An off-centre donor in a flat parabolic wire and a perpendicular magnetic field

The confinement has ω_x = 4, and B = 2 lies along z. In effective atomic units and without spin, H = ½(p + A)² + 8(x − 0.5)² − 1/r, with A = (0, 2x). Enclose E, the lowest level, in the 2D continuum.

Bounds, including intermediate ones, are rounded outwards (lower ones down, upper ones up), and each ε up to which W ≥ 0 is proved is rounded down. Gaps and percentages come from the printed numbers.

Expanded, H = H₀ − 1/r with H₀ = ½p² + 10x² − 8x + 2x p_y + 2. Its normal modes have Ω⁴ − 20Ω² = 0, or Ω = 0 and 4.472. So its spectrum starts at E₀ ≈ 2.236.

By the diamagnetic inequality, 0.425(p + A)² − 1/r ≥ −2/0.85. The rest of H is at least 0.788, so E ≥ −1.565. Giving 0.27p² to the attraction puts its level n = 1/2 at −2/0.54. Then H₀ − 0.27p² has Ω⁴ − 9.2Ω² = 0, or Ω = 0 and 3.033; and a classical minimum of −54/65, so it's at least 0.685. Together, E ≥ −3.019. From above, the trial function e^(−λr) with n, m = 1/2, 0 has ⟨H⟩ = 0.5λ² − 2λ + 2 + 7.5/λ², and λ = 2.7 gives E ≤ 1.274.

To prove E ≥ ε, show that H − ε has no negative eigenvalue. For a share t of the kinetic energy, write H − ε = [t(p² + λ²)/2 − 1/r] + W. The bracket is diagonal in the Sturmians, which are Coulomb functions with the common exponent λ and ⟨1/r⟩ = 1. Its entries are tλn − 1, with n = radial nodes + |m| + ½, so only the first few are negative. If W ≥ 0, then W ≥ WP(PWP)⁻¹PW for any projector P (Aronszajn), and with P on a few Sturmians that leaves a finite matrix. For one function φ, with w = ⟨s, Wφ⟩ on each Sturmian s, the determinant changes sign, so that one negative eigenvalue is lifted, if ⟨φ, Wφ⟩ + Σw²/(tλn − 1) < 0. Sturmians left out of a table have w = 0.

Take t = 0.33, λ = 3.5 and ε = −0.52. Then H₀ − 0.165p² has Ω⁴ − 13.4Ω² = 0, or Ω = 0 and 3.6606; and a classical minimum of −66/235, so it's at least 1.5494. That is at least ε + tλ²/2 = 1.50125, so W ≥ 0. For the single Sturmian φ with n, m = 1/2, 0,
  Wφ = [1.1725/r − 3.605 + 10x² − 8x + 2x p_y]φ.
The table has each operator's element between s and φ at λ = 1. By scaling, w is their sum with the weights −3.605/3.5 = −1.03, 10/3.5³ ≈ 0.2332362, −8/3.5² ≈ −0.6530612 and 2/3.5 ≈ 0.5714286, plus 1.1725 for s = φ.
s (n, m) | overlap | x² | x | x p_y | w | tλn − 1 | w²/(tλn − 1)
1/2, 0 | 1/2 | 3/8 | 0 | 0 | 0.74496 | −0.4225 | −1.3135
3/2, 0 | −1/2 | −9/8 | 0 | 0 | 0.25261 | 0.7325 | 0.087115
3/2, 1 | 0 | 0 | 3√2/8 | 0 | −0.34634 | 0.7325 | 0.16376
3/2, −1 | 0 | 0 | 3√2/8 | 0 | −0.34634 | 0.7325 | 0.16376
5/2, 0 | 0 | 9/8 | 0 | 0 | 0.26239 | 1.8875 | 0.036476
5/2, 1 | 0 | 0 | −√6/8 | 0 | 0.19996 | 1.8875 | 0.021184
5/2, −1 | 0 | 0 | −√6/8 | 0 | 0.19996 | 1.8875 | 0.021184
5/2, 2 | 0 | 5√6/16 | 0 | √6/8 | 0.35350 | 1.8875 | 0.066205
5/2, −2 | 0 | 5√6/16 | 0 | −√6/8 | 0.0035707 | 1.8875 | 6.75e-6
7/2, 0 | 0 | −3/8 | 0 | 0 | −0.087464 | 3.0425 | 0.00251
7/2, 2 | 0 | −√30/16 | 0 | 0 | −0.079843 | 3.0425 | 0.00210
7/2, −2 | 0 | −√30/16 | 0 | 0 | −0.079843 | 3.0425 | 0.00210
The last column and ⟨φ, Wφ⟩ = 0.74496 add up to −0.0021 < 0. That lifts the bracket's only negative entry, so E ≥ −0.52.

A mixture φ = Σ c·s does better, at t = 0.36, λ = 3 and ε = −0.32. Then H₀ − 0.18p² has Ω⁴ − 12.8Ω² = 0, or Ω = 0 and 3.5777; and a classical minimum of −18/55, so it's at least 1.4615. That covers ε + tλ²/2 = 1.3. With ⟨X⟩ for ⟨s, Xφ⟩ at λ = 3,
  w = ⟨s, Wφ⟩ = 1.92·n·c − 2.18⟨1⟩ + 10⟨x²⟩ − 8⟨x⟩ + 2⟨x p_y⟩.
s (n, m) | c | ⟨1⟩ | ⟨x²⟩ | ⟨x⟩ | ⟨x p_y⟩ | w | tλn − 1 | w²/(tλn − 1)
1/2, 0 | 10 | 1.667 | 0.1389 | 0.1179 | 0 | 6.412 | −0.46 | −89.38
3/2, 0 | 0 | −1.667 | −0.4167 | −0.3536 | 0 | 2.296 | 0.62 | 8.503
3/2, 1 | 1 | 0.50000 | 0.20833 | 0.58926 | 0.25000 | −0.3408 | 0.62 | 0.19
3/2, −1 | 1 | 0.5000 | 0.2083 | 0.5893 | −0.2500 | −1.341 | 0.62 | 2.900
5/2, 0 | 0 | 0 | 0.4167 | 0.3536 | 0 | 1.338 | 1.7 | 1.053
5/2, 1 | 0 | −0.28868 | −0.36084 | −0.34021 | −0.28868 | −0.8348 | 1.7 | 0.41
5/2, −1 | 0 | −0.288675 | −0.360844 | −0.340207 | 0.288675 | 0.3199 | 1.7 | 0.060
5/2, 2 | 0 | 0 | 0.2835 | 0.2406 | 1.021 | 2.952 | 1.7 | 5.126
5/2, −2 | 0 | 0 | 0.28351 | 0.24056 | −1.0206 | −1.131 | 1.7 | 0.7524
7/2, 0 | 0 | 0 | −0.13889 | −0.11785 | 0 | −0.4461 | 2.78 | 0.072
7/2, 1 | 0 | 0 | 0.2552 | 0 | 0.1021 | 2.756 | 2.78 | 2.732
7/2, −1 | 0 | 0 | 0.2552 | 0 | −0.1021 | 2.348 | 2.78 | 1.983
7/2, 2 | 0 | 0 | −0.1268 | −0.1076 | 0 | −0.4072 | 2.78 | 0.060
7/2, −2 | 0 | 0 | −0.1268 | −0.1076 | 0 | −0.4072 | 2.78 | 0.060
7/2, 3 | 0 | 0 | 0.1537 | 0 | 0.3953 | 2.328 | 2.78 | 1.949
7/2, −3 | 0 | 0 | 0.15372 | 0 | −0.39528 | 0.7466 | 2.78 | 0.20
9/2, 1 | 0 | 0 | −0.06588 | 0 | 0 | −0.6588 | 3.86 | 0.11
9/2, −1 | 0 | 0 | −0.06588 | 0 | 0 | −0.6588 | 3.86 | 0.11
9/2, 3 | 0 | 0 | −0.05810 | 0 | 0 | −0.5810 | 3.86 | 0.087
9/2, −3 | 0 | 0 | −0.05810 | 0 | 0 | −0.5810 | 3.86 | 0.087
Here Σ cw = 62.44 and the last column sums to −62.94. Their total is negative, so E ≥ −0.32.

Now P takes all Sturmians with n ≤ N. The upper bound is Rayleigh–Ritz's in the same shells, with its own λ, and both are checked in interval arithmetic.
N | functions | λ | t | lower | upper | gap/binding | seconds, given λ
1/2 | 1 | 3.5 | 0.33 | −0.52 | 1.3 | 0.82 | 0.02
3/2 | 4 | 3.5 | 0.3 | −0.23 | 0.37 | 0.27 | 0.01
5/2 | 9 | 5 | 0.16 | −0.10 | 0.17 | 0.12 | 0.02
9/2 | 25 | 5 | 0.156 | −0.004 | 0.051 | 0.025 | 0.04
13/2 | 49 | 4 | 0.224 | 0.0188 | 0.0314 | 0.0057 | 0.05
19/2 | 100 | 5 | 0.154 | 0.02652 | 0.02777 | 5.7e-4 | 0.1
27/2 | 196 | 6 | 0.11 | 0.027432 | 0.027512 | 3.6e-5 | 0.1
39/2 | 400 | 6 | 0.11 | 0.0274965 | 0.02749881 | 1.0e-6 | 0.5
51/2 | 676 | 6 | 0.11 | 0.027498516 | 0.027498560 | 2.0e-8 | 1
With E₀ ≈ 2.2360679775, the binding energy obeys 2.208569417 ≤ E₀ − E ≤ 2.208569462, and relative gaps use its lower end. The earlier lower bounds fall short of the best upper one by 72% (diamagnetic inequality), 138% (shared kinetic energy), 25% (one-function projection) and 16% (mixture). For a host like InP (mass 0.08, permittivity 12.5) the energy unit is 13.9 meV, so this level lies about 30.7 meV below E₀ at 19.3 T.

Perturbation theory from −2 adds 3.875 at first order, and −3975/1024 (|m| = 0), −5.25 (|m| = 1) and −2317/1024 (|m| = 2) at second order. Its total, −9.52, is below the best lower bound by 432% of the binding energy.

Keeping only the lowest angular momenta, at N = 27/2 and the same λ, with t searched afresh:
max abs(m) | its weight in ψ at N = 51/2 (uncertified) | lower | upper
0 | 0.8034 | −0.60 | 1.2
1 | 0.1632 | −0.18 | 0.26
2 | 0.0293 | −0.057 | 0.077
3 | 0.0021 | 0.001 | 0.048
4 | 0.0015 | 0.009 | 0.0351

At N = 27/2 and λ = 6, a small t leaves more Sturmians with tλn < 1, and a large t makes W ≥ 0 fail sooner:
t | 1/(tλ) | W ≥ 0 is proved up to ε = | lower
0.01 | 16.7 | 2.039 | none found
0.03 | 5.56 | 1.646 | 0.02696
0.06 | 2.78 | 1.055 | 0.02731
0.11 | 1.52 | 0.065 | 0.027432
0.22 | 0.758 | −2.137 | −2.14

The best Ritz function's moments (uncertified), with the first trial's in brackets, are ⟨1/r⟩ ≈ 3.77 (5.40), ⟨x²⟩ ≈ 0.176 (0.103), ⟨y²⟩ ≈ 0.186 (0.103), ⟨x⟩ ≈ 0.264 (0) and ⟨L_z⟩ ≈ −0.0936 (0).

Varying B:
B | E₀ | binding at least | at most
0.7 | 2.030 | 2.1203 | 2.1204
1.4 | 2.119 | 2.1587 | 2.1588
2 | 2.236 | 2.2085 | 2.2086
2.8 | 2.441 | 2.2933 | 2.2934

The lowest level of H + gx is concave in g, and its slope is the mean ⟨x⟩. So the chords between lower bounds at ±g and E ≤ 0.027498560 enclose that mean.
g | lower at g | lower at −g | mean ≥ | ≤
2 | 0.460420531 | −0.620544690 | 0.21 | 0.33
0.2 | 0.079256078 | −0.026384449 | 0.258 | 0.270
0.02 | 0.032768684 | 0.022207097 | 0.2635 | 0.2646